Conditions for an energy difference from 2-RDM bounds: one C–C π bond and two C–N σ bonds of the molecule COC1=CN1

The molecule C₃H₅NO (SMILES COC1=CN1, with its heavy atoms numbered from the left). Bond lengths in Å: C3–C4 1.29; C4–N 1.52; C3–N 1.46. We keep 6 electrons in 6 localized RHF/6-31G orbitals, and freeze the other 32. Filled in the mean field: 1 = σ(C3–N), 2 = σ(C4–N), 3 = π(C3–C4). Empty: 4 = π*(C3–C4), 5 = σ*(C4–N), 6 = σ*(C3–N).

H = Σ h_pq E_pq + ½ Σ (pq|rs)(E_pq E_rs − δ_qr E_ps), where E_pq = a_p†a_q + b_p†b_q, and a and b annihilate up and down electrons. Our bounds are for this finite model, defined by these rounded integrals, with h_pq = h_qp, (pq|rs) = (qp|rs) = (rs|pq) and all others zero. Repulsion integrals under 12 were replaced by their mean field. All energies are in millihartree.
h11 = −3200, h22 = −2982, h33 = −2420, h44 = −2106, h55 = −2292, h66 = −2270, h12 = −332, h15 = 67, h16 = 91, h23 = −5, h25 = 80, h26 = 87, h34 = −19, h45 = −1, h46 = 8, h56 = −76
(11|11) = 694, (11|22) = 475, (11|33) = 388, (11|44) = 418, (11|55) = 464, (11|66) = 645, (22|22) = 633, (22|33) = 389, (22|44) = 372, (22|55) = 599, (22|66) = 469, (33|33) = 476, (33|44) = 467, (33|55) = 421, (33|66) = 394, (44|44) = 498, (44|55) = 401, (44|66) = 432, (55|55) = 622, (55|66) = 462, (66|66) = 647
(12|12) = 30, (13|13) = 15, (14|14) = 18, (15|15) = 21, (16|16) = 170, (23|23) = 14, (25|25) = 164, (26|26) = 20, (34|34) = 137, (35|35) = 16, (36|36) = 13, (45|45) = 14, (46|46) = 21, (56|56) = 19
(11|12) = 16, (11|15) = −48, (11|16) = −22, (11|25) = −87, (11|26) = −15, (11|34) = 76, (11|56) = 14, (22|12) = 40, (22|16) = −90, (22|25) = −42, (22|26) = −30, (22|34) = −52, (22|56) = 17, (33|12) = 34, (33|16) = 53, (33|25) = 68, (33|26) = −14, (33|34) = −15, (44|12) = 27, (44|16) = 81, (44|25) = 56, (44|26) = −13, (44|34) = 33, (55|12) = 42, (55|16) = −80, (55|26) = −28, (55|34) = −76, (55|56) = 15, (66|12) = 15, (66|15) = −42, (66|25) = −92, (66|26) = −12, (66|34) = 87, (66|56) = 12
(12|15) = −14, (12|25) = 19, (12|26) = −19, (12|56) = 13, (13|14) = 15, (13|36) = 12, (13|46) = 16, (14|36) = 14, (14|46) = 18, (15|25) = 19, (15|26) = 13, (15|34) = −15, (15|56) = −14, (16|25) = 71, (16|34) = 56, (16|56) = −25, (23|35) = 13, (23|45) = −12, (24|35) = −12, (25|34) = −55, (25|56) = −19, (26|56) = −14, (35|45) = −14, (36|46) = 16

Let Δ be the energy of the lowest doublet with 5 electrons less that of the lowest singlet with 6, which is an ionization energy within these orbitals. The difference of two lower bounds only estimates Δ. A rigorous window takes each lower bound against the other state's upper bound, so its width is the sum of the two gaps. Which conditions narrow it? The variational 2-RDM (two-electron reduced density matrix) lower bound, or bootstrap, is a semidefinite program. Its unknowns are the one- and two-body moments (expectation values), and it minimizes ⟨H⟩ under conditions that the true state meets. The moments that it finds, the minimizer, need not be those of any state. They can be taken real, and averaged over spin rotations. For an open shell, averaging over rotations makes the program smaller but the bound weaker. We start with the sum rules ⟨N⟩ = 6, ⟨E_pq N⟩ = 6⟨E_pq⟩ and ⟨S²⟩ = 0 for the singlet, or ⟨N⟩ = 5, ⟨E_pq N⟩ = 5⟨E_pq⟩ and ⟨S²⟩ = ¾ for the doublet, and with ⟨O†O⟩ ≥ 0 for every O that removes two electrons (the P condition), adds two (Q) or moves one (G). At each step we try further conditions, going on to larger ones, up to a limit, if none gains much. We shortlist them by their results, and from that list keep for both states the cheapest that narrows the window at least three quarters as much as the best. Where a cost differs between the states we give the larger.

For orbital 1, say, α1 = a1†a1, β1 = b1†b1, α1′ = 1 − α1, n1 = E11, m1 = 2 − n1, q1 = n1 − 1, S1 is its spin, and z1, s1 and d1 project on zero, single and double occupation. Numbers are computed in floating point unless they are called proved. Proved bounds are rounded outwards. Unproved energies and gains can be off by 1 in their last digit, as we round them so that they add up. Working uses the printed numbers, an expectation value given without working uses the unrounded moments, and a 0 may be a small number rounded.

The upper bounds come from trial states. Their main configurations are given as the number of electrons in each orbital, with their weights rounded down.
With 6 electrons, the lowest singlet eigenvector is at −10588.063, with 222000 94.0%, 220200 2.7%, 202020 0.98%, 022002 0.70%, 211110 0.45%, 121101 0.39%.
With 5 electrons, the lowest doublet eigenvector is at −10154.651, with 221000 95.2%, 201020 1.1%, 211010 0.89%, 021002 0.75%, 210110 0.34%, 111011 0.33%.
They put Δ at 433.412.

Step 1. P, Q and G leave gaps of 8.426 and 9.439. So the difference of the two lower bounds has an error of −1.013, and the window on Δ has width 17.865.

We look at the singlet. We show a few of the moments, rounded, in units of 10⁻⁴. We mostly pick ones that differ a lot from the trial state's, or that a test below depends on.
moment | meaning | trial state | minimizer
d5 | σ*(C4–N) doubly occupied | 107 | 135
m1m3 | holes in σ(C3–N) times holes in π(C3–C4) | 55 | 254
m3n5 | holes in π(C3–C4) times electrons in σ*(C4–N) | 71 | 287
n5n6 | electrons in σ*(C4–N) times electrons in σ*(C3–N) | 45 | 234
S3·S5 | spin correlation of π(C3–C4) and σ*(C4–N) | 11 | 32
E41E63 | electrons from σ(C3–N) to π*(C3–C4) and from π(C3–C4) to σ*(C3–N) | 24 | −279
E51E62 | electrons from σ(C3–N) to σ*(C4–N) and from σ(C4–N) to σ*(C3–N) | 247 | −80
Against the trial state, the minimizer changes the terms of H that move no electrons by +9.61. Among the others, it saves most on moving two electrons from σ(C3–N) and σ(C4–N) to σ*(C4–N) and σ*(C3–N) (−4.00), then two electrons from σ(C3–N) and π(C3–C4) to π*(C3–C4) and σ*(C3–N) (−3.26), then two electrons from σ(C4–N) and π(C3–C4) to π*(C3–C4) and σ*(C4–N) (−3.03).
With K = n4 + n5 + n6 electrons excited, ⟨K(K − 1)⟩/⟨K⟩ would be 1 for double excitations alone. It is 1.06 in the trial state and 1.86 in the minimizer, whose excitations come in larger bunches.

To find the numbered tests, we scan thousands of simple inequalities at the minimizer, and pick a few that it breaks, favouring short ones with a large estimated gain.

(1) The spin of π(C3–C4) can couple to σ*(C4–N) only while that holds one electron, and S3·S5 is −¾ in a singlet and ¼ in a triplet. So S3·S5 ≤ ¼ s5.
⟨¼ s5 − S3·S5⟩ = ¼(80) − 32 = −12, which is impossible. The trial state gives 11. Mixing in 12/23 ≈ 52% of the trial state would repair it, so alone it can close at most that much of the gap.

We look at the doublet.
moment | meaning | trial state | minimizer
m2 | holes in σ(C4–N) | 426 | 653
q3 | excess electrons in π(C3–C4) | −55 | 131
q3n4 | excess electrons in π(C3–C4) times electrons in π*(C3–C4) | −73 | −114
q3n6 | excess electrons in π(C3–C4) times electrons in σ*(C3–N) | −34 | −102
E21 | an electron from σ(C3–N) to σ(C4–N) | 108 | 267
Against the trial state, the minimizer changes the terms of H that move no electrons by +17.59. Among the others, it saves most on moving an electron from σ(C3–N) to σ(C4–N) (−6.54), then two electrons from σ(C4–N) and π(C3–C4) to π*(C3–C4) and σ*(C4–N) (−3.54), then two electrons from σ(C3–N) and π(C3–C4) to π*(C3–C4) and σ*(C3–N) (−3.37).

(2) An odd number of electrons in π*(C3–C4) and σ*(C3–N) leaves a net spin. With Y = 2 q3 + n4 + n6 − 1 and T = S4 + S6, Y + 2Tz is odd, so its square is at least 1, and averaging over rotations gives 3Y² + 4T² ≥ 3.
⟨Y²⟩ = ⟨5 − 4 q3 − n4 − n6 − 4 s3 + 2 d4 + 2 d6 + 4 q3n4 + 4 q3n6 + 2 n4n6⟩ = 50000 − 4(131) − 131 − 341 − 4(9851) + 2(32) + 2(103) + 4(−114) + 4(−102) + 2(129) = 9264
⟨T²⟩ = ⟨¾ s4 + ¾ s6 + 2 S4·S6⟩ = ¾(67) + ¾(135) + 2(−21) = 109.5
⟨3Y² + 4T² − 3⟩ = 3(9264) + 4(109.5) − 30000 = −1770, which is impossible. The trial state gives 641. So alone it can close at most 1770/2411 ≈ 73% of the gap.

(3) X = q3 + n4, the electrons in π(C3–C4) and π*(C3–C4) less 1, takes integer values, so X² ≥ X.
⟨X⟩ = ⟨q3 + n4⟩ = 131 + 131 = 262
⟨X²⟩ = ⟨1 + n4 − s3 + 2 d4 + 2 q3n4⟩ = 10000 + 131 − 9851 + 2(32) + 2(−114) = 116
⟨½X(X − 1)⟩ = ½(116) − ½(262) = −73, which is impossible. The trial state gives 3.6.

Erdahl's T1 condition is ⟨O†O + OO†⟩ ≥ 0 for any sum O of products of three annihilators. The three-body terms cancel. T2 is like T1, but for products of a creator followed by two annihilators. Braces limit O to some orbitals. Three sets in braces give the orbitals for each of O's three factors. Doublet or quartet limits O to that spin. We can ask that a few orbitals have a positive reduced density matrix, with only the electron numbers and spins that the other orbitals can complete. Its higher moments are new unknowns, shared with any other condition on those orbitals.
A condition's cost is its number of Lagrange multipliers: one for an equation or inequality, and r(r + 1)/2 for each spin block with r rows, which makes 2034 for P, Q and G. Its gain is the rise in the bound when we add it and solve again.
To search for good orbitals for a type of condition, we estimate the gains of many choices for one state, solve with up to three of the most promising, and list the best for that state. Other candidates may just take the orbitals of a numbered test. In all we solve with 24 conditions, and list 11.
condition | cost | singlet's gain | doublet's gain | error | width
(1) alone | 1 | 0.036 | 0.000 | −1.049 | 17.829
(3) alone | 1 | 0.000 | 0.725 | −0.288 | 17.140
(2) alone | 1 | 0.000 | 0.571 | −0.442 | 17.294
density matrix of {3,4} | 15 | 0.000 | 0.725 | −0.288 | 17.140
doublet T2 on {1,2,5}†{3}{3,4} | 45 | 0.677 | 0.754 | −0.936 | 16.434
T1 on {6}{2,5}{1,2,6} | 51 | 0.533 | 0.810 | −0.736 | 16.522
density matrix of {2,3,5} | 105 | 0.678 | 0.602 | −1.089 | 16.585
density matrix of {1,2,5} | 105 | 0.452 | 1.210 | −0.255 | 16.203
density matrix of {3,4,6} | 105 | 0.093 | 1.275 | +0.169 | 16.497
T1 on {1,2,5,6} | 220 | 1.904 | 2.499 | −0.418 | 13.462
T2 on {1,2}†{1,2}{1,5,6} | 308 | 0.564 | 0.873 | −0.704 | 16.428
We keep T1 on {1,2,5,6}, and the gaps become 6.522 and 6.940.

Step 2. The doublet has the larger gap.
moment | meaning | trial state | minimizer
d4 | π*(C3–C4) doubly occupied | 2 | 36
m2 | holes in σ(C4–N) | 426 | 587
q3 | excess electrons in π(C3–C4) | −55 | 92
E21 | an electron from σ(C3–N) to σ(C4–N) | 108 | 205
E32E53 | electrons from σ(C4–N) to π(C3–C4) and from π(C3–C4) to σ*(C4–N) | −968 | −1455

The negative eigenvalues of the whole T1 matrix, over spin orbitals, add up to −1042 in those units, with most weight on products of the orbitals 124 (14%), 235 (13%), 136 (9%) and 334 (6%). Those of T2 add up to −4458, led by 5†14 (4%), 4†14 (3%), 6†24 (3%) and 6†14 (3%).

(4) This tests the amplitude for moving an electron from σ(C4–N) to σ*(C4–N) with the T1 operators u = a2b3a5, v = a2b2a3 and w = a3a5b5, writing (u,v) for ⟨u†v + vu†⟩.
(u,u) = ⟨α2β3α5 + α2′β3′α5′⟩ = ⟨¼ m2 + ¼ n5 − ¼ m2q3 − ¼ m2n5 + ¼ q3n5 − ⅓ S2·S3 + ⅓ S2·S5 − ⅓ S3·S5⟩ = ¼(587) + ¼(440) − ¼(24) − ¼(718) + ¼(−58) − ⅓(−34) + ⅓(−106) − ⅓(60) = 12.75
(v,v) = ⟨α2β2α3 + α2′β2′α3′⟩ = ⟨½ − ½ m2 + ½ q3 + z2 − ½ m2q3⟩ = 5000 − ½(587) + ½(92) + 155 − ½(24) = 4895.5
(w,w) = ⟨α3α5β5 + α3′α5′β5′⟩ = ⟨½ − ½ q3 − ½ n5 + d5 + ½ q3n5⟩ = 5000 − ½(92) − ½(440) + 126 + ½(−58) = 4831
(u,v) = ⟨a5†b3†b2a3⟩ = ⟨⅙ E52 + ⅙ E52q3 + ⅓ E32E53⟩ = ⅙(1037) + ⅙(6) + ⅓(−1455) ≈ −311
(u,w) = ⟨−a3†b5†b3a2⟩ = ⟨−⅙ E52 − ⅙ E52q3 − ⅓ E32E53⟩ = −⅙(1037) − ⅙(6) − ⅓(−1455) ≈ 311
(v,w) = ⟨a5†b5†b2a2⟩ = ⟨½ E52²⟩ = ½(−2133) = −1066.5
For O = 20u + v − w, (O,O) = 400(12.75) + 4895.5 + 4831 + 40(−311) − 40(311) − 2(−1066.5) = −7920.5, which is impossible. The trial state gives 8333. So alone it can close at most 7920.5/16253.5 ≈ 49% of the gap.

(5) The spin of π*(C3–C4) can't pair fully with π(C3–C4), σ*(C4–N) and σ*(C3–N) at once. They have spin j ≤ 3/2, and its product with a spin ½ is at least −(j + 1)/2. So S4·(S3 + S5 + S6) ≥ −(5/4) s4.
⟨(5/4) s4 + S3·S4 + S4·S5 + S4·S6⟩ = (5/4)(34) + (−20) + (−29) + (−15) = −21.5, which is impossible. The trial state gives 76. So alone it can close at most 21.5/97.5 ≈ 22% of the gap.

T2′ extends T2 by letting each of its two squares add its own single annihilators, on any of the same orbitals, to O.
We solve with 33 conditions, and list 11. From a long list like this one we also drop some at random, but never the best of all for that state.
condition | cost | singlet's gain | doublet's gain | error | width
(4) alone | 1 | 0.000 | 0.092 | −0.326 | 13.370
(5) alone | 1 | 0.041 | 0.037 | −0.422 | 13.384
T2′ on {4,5} | 81 | 0.000 | 0.003 | −0.415 | 13.459
T1 on {3}{1,2,5}{2,5,6} | 126 | 0.290 | 0.467 | −0.241 | 12.705
T1 on {1,2,3}{4,5,6}{4,5,6} | 423 | 2.712 | 0.027 | −3.103 | 10.723
T2 on {1,2,6}†{3,4}{1,5,6} | 837 | 0.989 | 0.355 | −1.052 | 12.118
density matrix of {2,3,4,5} | 860 | 2.198 | 1.828 | −0.788 | 9.436
T1 on {1,2,3,5,6} | 875 | 0.832 | 1.068 | −0.182 | 11.562
T2′ on {2,4,5}†{2,3}{2,3,4,5} | 1110 | 1.694 | 0.586 | −1.526 | 11.182
quartet T2 on {1,2,3,4,5,6}†{1,4,5,6}{2,4,5,6} | 1830 | 3.680 | 1.207 | −2.891 | 8.575
all of T1 | 2695 | 4.544 | 2.997 | −1.965 | 5.921
We keep all of T1, and the gaps become 1.978 and 3.943. The window is narrower, but the two errors cancel less well than before.

Step 3. The doublet has the larger gap.
moment | meaning | trial state | minimizer
m2 | holes in σ(C4–N) | 426 | 543
q3 | excess electrons in π(C3–C4) | −55 | 50
m2n5 | holes in σ(C4–N) times electrons in σ*(C4–N) | 611 | 682
m2n6 | holes in σ(C4–N) times electrons in σ*(C3–N) | 78 | 188
E21 | an electron from σ(C3–N) to σ(C4–N) | 108 | 188

(6) An odd number of electrons in σ(C3–N) and σ*(C3–N) leaves a net spin. With Y = m1 + 2 m2 − 2 n5 − n6 − 1 and T = S1 + S6, Y + 2Tz is odd, so 3Y² + 4T² ≥ 3.
⟨Y²⟩ = ⟨1 − m1 + 8 n5 + 3 n6 + 2 z1 + 8 z2 + 8 d5 + 2 d6 + 4 m1m2 − 4 m1n5 − 2 m1n6 − 8 m2n5 − 4 m2n6 + 4 n5n6⟩ = 10000 − 351 + 8(420) + 3(311) + 2(101) + 8(140) + 8(120) + 2(89) + 4(165) − 4(154) − 2(472) − 8(682) − 4(188) + 4(132) = 9822
⟨T²⟩ = ⟨¾ s1 + ¾ s6 + 2 S1·S6⟩ = ¾(149) + ¾(133) + 2(−66) = 79.5
⟨3Y² + 4T² − 3⟩ = 3(9822) + 4(79.5) − 30000 = −216, which is impossible. The trial state gives 225. So alone it can close at most 216/441 ≈ 49% of the gap.

We solve with 11 conditions, and list 6.
condition | cost | singlet's gain | doublet's gain | error | width
(6) alone | 1 | 0.000 | 0.061 | −1.904 | 5.860
density matrix of {1,2,5} | 105 | 0.000 | 0.225 | −1.740 | 5.696
density matrices of {1,2,3}, {1,2,4} and {1,2,5} | 315 | 0.000 | 0.237 | −1.728 | 5.684
T2′ on {1,2,3} | 606 | 0.000 | 0.000 | −1.965 | 5.921
density matrix of {1,2,5,6} | 860 | 0.602 | 1.606 | −0.961 | 3.713
T2′ on {1,2,5,6}†{1,2,5}{1,2,5,6} | 2646 | 0.111 | 0.234 | −1.842 | 5.576
We keep the density matrix of {1,2,5,6}, and the gaps become 1.376 and 2.337.

Step 4. The doublet has the larger gap.
moment | meaning | trial state | minimizer
m1 | holes in σ(C3–N) | 280 | 337
m2 | holes in σ(C4–N) | 426 | 513
q3 | excess electrons in π(C3–C4) | −55 | 29
E21 | an electron from σ(C3–N) to σ(C4–N) | 108 | 168
E41E63 | electrons from σ(C3–N) to π*(C3–C4) and from π(C3–C4) to σ*(C3–N) | 184 | −11

We solve with 11 conditions, and list 6.
condition | cost | singlet's gain | doublet's gain | error | width
T2′ on {1,2,3} | 606 | 0.000 | 0.000 | −0.961 | 3.713
density matrix of {1,2,3,5} | 860 | 0.042 | 0.212 | −0.791 | 3.459
density matrices of {1,3,4,6} and {2,3,4,5} | 1720 | 0.193 | 1.000 | −0.154 | 2.520
T2′ on {3,4,5}†{1,2,5}{3,4,5} | 2191 | 0.000 | 0.020 | −0.941 | 3.693
quartet T2 | 4095 | 0.156 | 0.257 | −0.860 | 3.300
doublet T2 on {2,3,4,5,6}†{2,3,4,5}{3,4,5,6} | 6670 | 0.000 | 0.134 | −0.827 | 3.579
We keep the density matrices of {1,3,4,6} and {2,3,4,5}, and the gaps become 1.183 and 1.337.

Step 5. The doublet has the larger gap.
moment | meaning | trial state | minimizer
m1 | holes in σ(C3–N) | 280 | 302
m2 | holes in σ(C4–N) | 426 | 454
q3 | excess electrons in π(C3–C4) | −55 | −43
E21 | an electron from σ(C3–N) to σ(C4–N) | 108 | 129
E51E62 | electrons from σ(C3–N) to σ*(C4–N) and from σ(C4–N) to σ*(C3–N) | 167 | 64

We solve with 8 conditions, and list 4.
condition | cost | singlet's gain | doublet's gain | error | width
density matrices of {1,2,3}, {1,2,4}, {1,3,5} and {1,4,5} | 420 | 0.006 | 0.008 | −0.152 | 2.506
density matrix of {1,2,3,5} | 860 | 0.269 | 0.128 | −0.295 | 2.123
T2′ on {1,2,3,4} | 2928 | 0.000 | 0.000 | −0.154 | 2.520
T2′ on {2,3,4,5,6}†{1,2,3,4}{1,2,3,4} | 4743 | 0.279 | 0.321 | −0.112 | 1.920
We keep T2′ on {2,3,4,5,6}†{1,2,3,4}{1,2,3,4}, and the gaps become 0.904 and 1.016.

For comparison, P, Q and G would leave 1.978 and 3.943 with all of T1 at a cost of 2695, or 0.309 and 0.320 with all of T2′ at a cost of 30201.

For the member of the multiplet with Sz = S, which S₊ annihilates, instead of the average over rotations, P, Q and G alone would cost 5772 and leave an energy gap of 4.043 for the doublet.

For the conditions that we kept, the Lagrange multipliers write H as a constant plus terms with nonnegative expectation values (a sum-of-squares certificate, too long to print). Rounding them and the trial states, checking in exact arithmetic and rounding the result outwards proves −10588.968 ≤ E(singlet) ≤ −10588.062 and −10155.668 ≤ E(doublet) ≤ −10154.651.
So 432.394 ≤ Δ ≤ 434.317.